The Ising ferromagnet in a field on a three-dimensional net with coordination 4 and 8, from its Lee–Yang zeros

The infinite net has sites A, B and C in each cell (r₁,r₂,r₃). The bonds are A–A(0,1,0), A–B, A–C(0,0,−1), B–B(1,0,0), B–B(0,1,0), B–B(1,−1,0), B–C, C–C(1,0,0), C–C(0,1,0), C–C(1,−1,0) and their translates, where a bare letter means cell 0. Relative to all spins up, each bond of unlike spins has weight u = e^(−2βJ) = 2/3, and each down spin z = e^(−2βh) = 1/4. Bound p = lim (ln Z)/N per site.

Bounds, including that on the zeros' angle, are rounded outwards (lower ones down, upper ones up). Gaps come from the printed numbers.

By Lee and Yang all zeros lie at z = e^(iθ), so p is the mean of g(x) = ½ ln(9/16 + (1/4)x) over x = 2 − 2cos θ in [0, 4], and g's derivatives alternate in sign. The cluster expansion p = Σ bₖzᵏ gives cₖ = ⟨cos kθ⟩ = −k bₖ, and then ⟨x⟩ = 2 − 2c₁, ⟨x²⟩ = 6 − 8c₁ + 2c₂, and so on.

A cell has one site of coordination 4 and two sites of coordination 8, ten bonds, four triangles and eleven four-rings. Expanding the density of down spins on Weitz's tree of self-avoiding walks gives, per cell of three sites:
3b₁ = u⁴ + 2u⁸, so c₁ ≈ −0.09186
3b₂ = u⁶ − (3/2)u⁸ + 2u¹⁰ − 2u¹² + 7u¹⁴ − 8u¹⁶, so c₂ ≈ −0.04022
3b₃ = u⁸ − 4u¹⁰ + (22/3)u¹² − 10u¹⁴ + 21u¹⁶ − 28u¹⁸ + 47u²⁰ − 86u²² + (158/3)u²⁴, so c₃ ≈ −0.01071
3b₄ = u¹⁰ − (15/2)u¹² + 21u¹⁴ − (147/4)u¹⁶ + 77u¹⁸ − 140u²⁰ + 257u²² − 415u²⁴ + 544u²⁶ − (1771/2)u²⁸ + 1012u³⁰ − 428u³², so c₄ ≈ −0.004635
3b₅ = u¹² − 12u¹⁴ + 50u¹⁶ − 120u¹⁸ + (1331/5)u²⁰ − 548u²² + 1129u²⁴ − 2132u²⁶ + 3679u²⁸ − 6130u³⁰ + 8395u³² − 11100u³⁴ + 14668u³⁶ − 12054u³⁸ + (19542/5)u⁴⁰, so c₅ ≈ −0.004926
3b₆ = u¹⁴ − (35/2)u¹⁶ + (310/3)u¹⁸ − 334u²⁰ + 850u²² − 1969u²⁴ + 4502u²⁶ − 9442u²⁸ + (55436/3)u³⁰ − (68995/2)u³² + 58548u³⁴ − (283784/3)u³⁶ + 137555u³⁸ − (346905/2)u⁴⁰ + (644662/3)u⁴² − 228126u⁴⁴ + 145942u⁴⁶ − (115304/3)u⁴⁸, so c₆ ≈ −0.004542

For k = 0, 1, …, the moments mₖ = ⟨xᵏ⟩ begin 1, 42982/19683, then about 6.65441, 22.2945, 78.1976, 281.808. The means of (4 − x)xᵏ begin 35750/19683, then about 2.08044, 4.32317, 10.9802, 30.9828. These means, and the rules and series below, use the unrounded cₖ.

A Gauss, Radau or Lobatto rule replaces the spectrum by a few weighted nodes with the same moments up to order K, fixing none, one or both ends of x's range as nodes. The others are the roots of a polynomial that is orthogonal under the weight which vanishes at those ends. The rule integrates a Hermite interpolant of g, whose remainder has one sign, so rules with a node at 0 give lower bounds and the others upper bounds.
K = 1: Lobatto gives 0.4541 g(0) + 0.5459 g(4) ≈ −0.131 + 0.122, so p ≥ −0.009.
   Gauss gives g(2.184), so p ≤ 0.052.
K = 2: Radau gives 0.28339 g(0) + 0.71661 g(3.0473) ≈ −0.0815 + 0.1006, so p ≥ 0.0191.
   Radau gives 0.63628 g(1.1454) + 0.3637 g(4) ≈ −0.0521 + 0.0812, so p ≤ 0.0291.
K = 3: Lobatto gives 0.2038 g(0) + 0.5209 g(2.078) + 0.2753 g(4) ≈ −0.0586 + 0.0205 + 0.0614, so p ≥ 0.0233.
   Gauss, from the roots of x² − 4.11661x + 2.33509, gives 0.4545 g(0.6793) + 0.5455 g(3.437) ≈ −0.0708 + 0.0960, so p ≤ 0.0252.
K = 4: Radau, from the roots of x² − 5.08789x + 5.29485, gives 0.1584129 g(0) + 0.4010846 g(1.45914) + 0.4405025 g(3.62875) ≈ −0.045573 − 0.015140 + 0.084808, so p ≥ 0.02409.
   Radau, from the roots of x² − 3.1071x + 1.1788, gives 0.3490 g(0.4424) + 0.43033 g(2.6647) + 0.22065 g(4) ≈ −0.06908 + 0.04431 + 0.04924, so p ≤ 0.02447.

Gaps are relative to the last row's midpoint, p ≈ 0.0243.
K | p ≥ | p ≤ | gap/p
5 | 0.024243 | 0.024321 | 0.32%
6 | 0.024274 | 0.024291 | 0.070%
7 | 0.0242805 | 0.0242842 | 0.015%
These rules and 7 exact moments took 3 s. Up to K = 1 the lower rules don't beat the trivial p ≥ 0. The cluster expansion begins with about 0.02296 + 0.001257 + 5.579×10⁻⁵ + 4.527×10⁻⁶ ≈ 0.02428. Over a range of z, until the bounds grow wide, K = 7 gives:
z | p ≥ | p ≤
1/10 | 0.009390 | 0.009391
1/4 | 0.024280 | 0.024285
1/2 | 0.05108 | 0.05195

The magnetization is M = ⟨(15/16)/(9/16 + (1/4)x)⟩. That function's derivatives have the opposite signs, so the K = 7 rules swap sides and give 0.948632 ≤ M ≤ 0.948690. The lowest node of the upper rule for p, x = 0.1737, proves that zeros come within 0.420 radians of z = 1.